38 particles with the Yukawa repulsion exp(−2r)/r in a periodic 2D cell

38 identical classical particles lie in a periodic cell of area 38, which is a 1 : √2 rectangle. They and their images interact by v(r) = exp(−2r)/r. Enclose e₀, the least value of the energy per particle e.

Bounds, including those on the frustration, are rounded outwards (lower ones down, upper ones up). Gaps come from the printed bounds.

The edges are 5.184, 7.331, and the wave exp(2πik·x) with indices (n₁ n₂) has k² = q/53.74, where q = 2n₁² + n₂². Take Ewald's split v = s + w with s = ∫ exp(−τr²) exp(−1/τ) dτ/√(πτ) over τ > π, and let a hat denote the Fourier transform. Then e = b + ½ Σ s(r) + ½ Σ m ŵ(k). The first sum is over a particle's partners and images, averaged over particles, and the second over k ≠ 0, with m = |Σ exp(2πik·x)|²/1444. The constant is b = [ŵ(0) − w(0)]/2 = 0.36505. Both sums are nonnegative, so e₀ ≥ 0.3650.

A Bravais lattice fits if its reciprocal basis has integer indices with determinant ±38. The best found are:
basis | q | first three r (partners) | ½ Σ s | ½ Σ m ŵ | e, at most
(5 2) (1 8) | 54, 66 | 1.002 (2), 1.108 (2), 1.125 (2) | 0.01633 | 0.01421 | 0.39559
(2 7) (4 −5) | 57, 57 | 1.03 (4), 1.189 (2), 1.682 (2) | 0.01661 | 0.01445 | 0.39611
(5 −1) (3 7) | 51, 67 | 0.974 (2), 1.117 (2), 1.157 (2) | 0.01763 | 0.01525 | 0.39793
(1 7) (5 −3) | 51, 59 | 0.974 (2), 1.048 (2), 1.28 (2) | 0.018823 | 0.016238 | 0.40012
None of 304 numerical descents beats the first.

Following Delsarte and Yudin, move a function g(x) = Σ g_k cos(2πk·x)/38 from the first sum to the second. Both stay nonnegative if g lies below s summed over images and g_k ≥ −ŵ(k), and the bound rises by [g₀ − g(0)]/2. Linear programs find g, and Taylor bounds on boxes prove the inequality. Gaps are relative to the 0.0305 between b and the upper bound. Unused waves have g_k = 0, so their ½ Σ m ŵ is dropped, which is listed for the best trial on the same scale. The relaxed (dual) optimum can give an unused wave an impossible m ≤ −0.002, and the first with k² < 5.5 is named.
q up to | waves | lower bound | gap | dropped | violated | seconds
18 | 42 | 0.3685 | 89% | 47% | m(3 1) = −0.26 | 0.2
36 | 84 | 0.3774 | 60% | 47% | m(1 6) = −0.33 | 0.4
59 | 136 | 0.3821 | 44% | 20% | m(2 8) = −0.078 | 0.8
118 | 262 | 0.39371 | 6.2% | under 0.1% | m(0 11) = −0.066 | 0.8
179 | 408 | 0.39397 | 5.3% | under 0.1% | m(2 14) = −0.039 | 1.7
268 | 602 | 0.39400 | 5.2% | under 0.1% | m(5 15) = −0.028 | 2.9
So 0.39400 ≤ e₀ ≤ 0.39559.

Some waves of the best certificate, with m averaged over those related by symmetry (uncertified; 0 means zero within the solvers' tolerance):
indices | number | q | k | ŵ | ŵ + g_k | m, relaxed | m, trial
(0 1) | 2 | 1 | 0.136 | 1.11 | 1.15 | 0 | 0
(1 0) | 2 | 2 | 0.193 | 0.943 | 0.974 | 0 | 0
(1 1) | 4 | 3 | 0.236 | 0.808 | 0.835 | 0 | 0
(4 4) | 4 | 48 | 0.945 | 0.0125 | 0.0017 | 0 | 0
(0 7) | 2 | 49 | 0.955 | 0.0116 | 0.00082 | 0 | 0
(5 0) | 2 | 50 | 0.965 | 0.0107 | 0.00077 | 0 | 0
(1 7) | 4 | 51 | 0.974 | 0.00995 | 0.00077 | 0 | 0
(5 1) | 4 | 51 | 0.974 | 0.00995 | 0.00046 | 0 | 0
(3 6) | 4 | 54 | 1.002 | 0.00797 | 0 | 0.0016 | 0
(5 2) | 4 | 54 | 1.002 | 0.00797 | 0 | 0.013 | 0.50
(2 7) | 4 | 57 | 1.030 | 0.00639 | 0 | 0.034 | 0
(4 5) | 4 | 57 | 1.030 | 0.00639 | 0 | 0.29 | 0
(5 3) | 4 | 59 | 1.048 | 0.00553 | 0 | 0.29 | 0
(0 8) | 2 | 64 | 1.091 | 0.00385 | 0 | 0.42 | 0
(1 8) | 4 | 66 | 1.108 | 0.00334 | 0 | 0.25 | 0.50
(5 4) | 4 | 66 | 1.108 | 0.00334 | 0 | 0.36 | 0
(3 7) | 4 | 67 | 1.117 | 0.00311 | 0 | 0.024 | 0
(4 6) | 4 | 68 | 1.125 | 0.00290 | 0 | 0.011 | 0.50
(2 8) | 4 | 72 | 1.157 | 0.00218 | 0.00042 | 0 | 0
(6 0) | 2 | 72 | 1.157 | 0.00218 | 0 | 0.033 | 0
(6 10) | 4 | 172 | 1.789 | 2.89×10⁻⁶ | 9.5×10⁻⁵ | 0 | 0.50
Over all waves, and from unrounded values, the trial's ½ Σ (ŵ + g_k) m is 10% of the gap, with 6% from (6 10), and its pairs' s − g is the rest.

The infinite triangular crystal has e = 0.393543. This cell provably frustrates it, by between 0.00045 and 0.0021 per particle.